Moment hierarchy for the transverse-field Ising ferromagnet on a modulated square lattice, J = (−0.8, −1), h = 2

Spins 1/2 with Pauli matrices X, Y, Z sit on an infinite square lattice with a periodic pattern of couplings. Its 2D cell has four sites (A, B1, B2, C), and B1(0,−1) is B1 shifted by (0,−1) cells. Each cell's eight bonds form two symmetry classes:
class 1, J₁ = −0.8: A–B1, A–B1(0,−1), A–B2, A–B2(1,0) (making a connected net)
class 2, J₂ = −1: B1–C, B1–C(1,0), B2–C, B2–C(0,−1) (making a connected net)
H = Σ J ZᵢZⱼ − h Σ Xᵢ counts each bond once, with h = 2. Bound the ground-state energy per site, e.

Bounds and proved ranges are rounded outwards (lower ends down, upper ends up). Gaps and percentages come from the printed numbers.

Let z₁, z₂ be the means of ⟨ZZ⟩ over each class and x(A), x(B), x(C) those of ⟨X⟩ over each letter's sites. Then e = −0.8 z₁ − z₂ − 0.5 x(A) − x(B) − 0.5 x(C). Squares give a first bound. Products are symmetrized, so that anticommuting strings cancel, and a string outside H is bounded by ±1.
Call A site 0 and B1, B2, B1(0,−1), B2(1,0) sites 1 to 4, with T₁ = Z₀Z₁+Z₀Z₂+Z₀Z₃+Z₀Z₄ and T₂ = X₀. For V = −1.3 + 0.2 T₁ + T₂,
  0 ≤ V² = 1.69 − 0.52 T₁ − 2.6 T₂ + 0.04 T₁² + 0.4 T₁T₂ + T₂².
On average T₁ = 4z₁, T₂ = x(A), T₁² ≤ 16, T₁T₂ = 0 and T₂² = 1, so −2.08 z₁ − 2.6 x(A) ≥ −3.33.
Call B1 site 0 and A, A(0,1), C, C(1,0) sites 1 to 4, with T₁ = Z₀Z₁+Z₀Z₂, T₂ = Z₀Z₃+Z₀Z₄ and T₃ = X₀. For V = −1.3 + 0.2 T₁ + 0.3 T₂ + T₃,
  0 ≤ V² = 1.69 − 0.52 T₁ − 0.78 T₂ − 2.6 T₃ + 0.04 T₁² + 0.12 T₁T₂ + 0.4 T₁T₃ + 0.09 T₂² + 0.6 T₂T₃ + T₃².
On average T₁ = 2z₁, T₂ = 2z₂, T₃ = x(B), T₁² ≤ 4, T₁T₂ ≤ 4, T₁T₃ = 0, T₂² ≤ 4, T₂T₃ = 0 and T₃² = 1, so −1.04 z₁ − 1.56 z₂ − 2.6 x(B) ≥ −3.69.
Call C site 0 and B1, B2, B1(−1,0), B2(0,1) sites 1 to 4, with T₁ = Z₀Z₁+Z₀Z₂+Z₀Z₃+Z₀Z₄ and T₂ = X₀. For V = −1.3 + 0.2 T₁ + T₂,
  0 ≤ V² = 1.69 − 0.52 T₁ − 2.6 T₂ + 0.04 T₁² + 0.4 T₁T₂ + T₂².
On average T₁ = 4z₂, T₂ = x(C), T₁² ≤ 16, T₁T₂ = 0 and T₂² = 1, so −2.08 z₂ − 2.6 x(C) ≥ −3.33.
Multiplying by 5/26, 5/13 and 5/26 and adding gives e ≥ −2.7000.

Any state bounds e from above. These repeat a unit along the given cell vectors, perhaps with commuting or disjoint gates on top, so that interval arithmetic can evaluate them on the infinite lattice.
optimized unit | repeated by | e ≤
four unentangled spins | (1,0) (0,1) | −2.3579
four spins with 8 commuting gates exp(−iθSᶻSᶻ), one a bond, in local axes | (1,0) (0,1) | −2.3722
one 16-site cluster | (2,0) (0,2) | −2.3690
one 16-site cluster joined by three 4-site gates | (2,0) (1,−2) | −2.3735

The matrix ⟨P†Q⟩ over any list of operators is positive semidefinite in every state. A ground state averaged over symmetries keeps its energy, so entries can be equated under translations and 8 point operations, and many vanish or coincide by spin symmetries and time reversal. Optimizing over the remaining entries, or moments, is a semidefinite program, whose dual certificate is verified in interval arithmetic. Lists are centred on A, B1 and C, with 1 included, and reach is the sum of an operator's sites' distances from the centre, in bonds. For example, with A, B1, B2, B1(0,−1) as sites 0 to 3, the matrix's real part includes
P \ Q | Z₀ | Z₁ | Z₂ | Z₃ | iY₀
Z₀ | 1 | z₁ | z₁ | z₁ | x(A)
Z₁ | z₁ | 1 | ⟨Z₁Z₂⟩ | ⟨Z₁Z₃⟩ | 0
Z₂ | z₁ | ⟨Z₁Z₂⟩ | 1 | ⟨Z₁Z₂⟩ | 0
Z₃ | z₁ | ⟨Z₁Z₃⟩ | ⟨Z₁Z₂⟩ | 1 | 0
iY₀ | x(A) | 0 | 0 | 0 | 1

rung | operators added (how many at each centre) | moments | e ≥ | relative gap to −2.3735 | uncertified z₁, z₂, x(A), x(B), x(C) | seconds
1 | X, Y, Z to reach 1 (15+15+15); H's own bond strings to reach 1 (4+4+4) | 35 | −2.4790 | 4.4% | 0.63, 0.66, 0.68, 0.66, 0.63 | <0.1
2 | X, Y, Z to reach 2 (39+39+39); H's own bond strings to reach 3 (16+16+16) | 130 | −2.4250 | 2.2% | 0.63, 0.68, 0.65, 0.62, 0.59 | <0.1
3 | other Pauli strings on bonds to reach 1 (32+32+32) | 267 | −2.3998 | 1.1% | 0.62, 0.66, 0.65, 0.62, 0.59 | 0.1
4 | products of spins two steps apart to reach 2 (126+126+126) | 983 | −2.3888 | 0.64% | 0.62, 0.66, 0.65, 0.62, 0.59 | 1
5 | three-spin products to reach 2 (162+162+162) | 1169 | −2.3852 | 0.49% | 0.62, 0.66, 0.65, 0.62, 0.58 | 4
6 | X, Y, Z to reach 4 (123+123+123) | 3916 | −2.3798 | 0.27% | 0.63, 0.67, 0.64, 0.60, 0.57 | 16
Three-spin products live on connected triples.

Starting from rung 5's −2.3852, each group of operators is either dropped or extended by one shell, and the extensions' gains were used to choose rung 6:
operators | e ≥ if dropped | next reach (how many) | moments | e ≥ if extended
X, Y, Z | −2.3855 | 3 (75+75+75) | 2307 | −2.3818
H's own bond strings | −2.3865 | 5 (36+36+36) | 1889 | −2.3852
other Pauli strings on bonds | −2.3857 | 3 (128+128+128) | 3033 | −2.3827
products of spins two steps apart | −2.3902 | not run | – | –
three-spin products | −2.3888 | not run | – | –
Dropping products of spins two steps apart costs most, 0.005 or 43% of that rung's gap. Of the extensions that were run, that of X, Y, Z gains most, 0.0034 or 29% of that rung's gap. Adding other Pauli strings on bonds gained 0.0252 at first, but only 0.0005 of that is lost by dropping them now.

Rung 6 raises the −2.7000 worked out above to −2.3798, with a separate certificate that isn't printed. So −2.3798 ≤ e ≤ −2.3735, which is 0.0156 to 0.0219 below the unentangled state's −2.3579. Quantum Monte Carlo on 1024 sites at temperature 1/10 gives an uncertified −2.3736 ± 0.0006. Minimizing and maximizing a mean under rung 5 and e ≤ −2.3735 bounds it too.
symmetry-averaged mean | rung 6, uncertified | best trial state | proved range
z₁ | 0.629 | 0.638 | 0.489 to 0.728
z₂ | 0.673 | 0.684 | 0.540 to 0.763
x(A) | 0.640 | 0.630 | not run
x(B) | 0.601 | 0.588 | not run
x(C) | 0.566 | 0.551 | 0.439 to 0.711
ZZ on A–C (2 steps) | 0.628 | not run | 0.468 to 0.740
ZZ on A–A(1,0) (2 steps) | 0.581 | not run | 0.369 to 0.741
ZZ on A–B1(1,0) (3 steps) | 0.603 | not run | 0.443 to 0.720
ZZ on A–B1(0,1) (3 steps) | 0.599 | not run | not run
ZZ on A–A(1,1) (4 steps) | 0.580 | not run | not run

At other values of h, rung 5 and a state with commuting gates, its repeating unit and angles chosen afresh for each row, give these bounds, beside some of the rung's uncertified means:
h | e ≥ | e ≤ | relative gap | x(A) | x(B) | x(C) | ZZ on A–C
0.5 | −1.8351 | −1.8349 | 0.011% | 0.16 | 0.14 | 0.13 | 0.98
1 | −1.9410 | −1.9405 | 0.026% | 0.31 | 0.28 | 0.26 | 0.92
1.5 | −2.1218 | −2.1186 | 0.15% | 0.48 | 0.44 | 0.41 | 0.80
2.5 | −2.7393 | −2.7064 | 1.2% | 0.82 | 0.79 | 0.77 | 0.36
3 | −3.1686 | −3.1300 | 1.2% | 0.92 | 0.91 | 0.89 | 0.18
4 | −4.1120 | −4.0994 | 0.31% | 0.97 | 0.97 | 0.96 | 0.07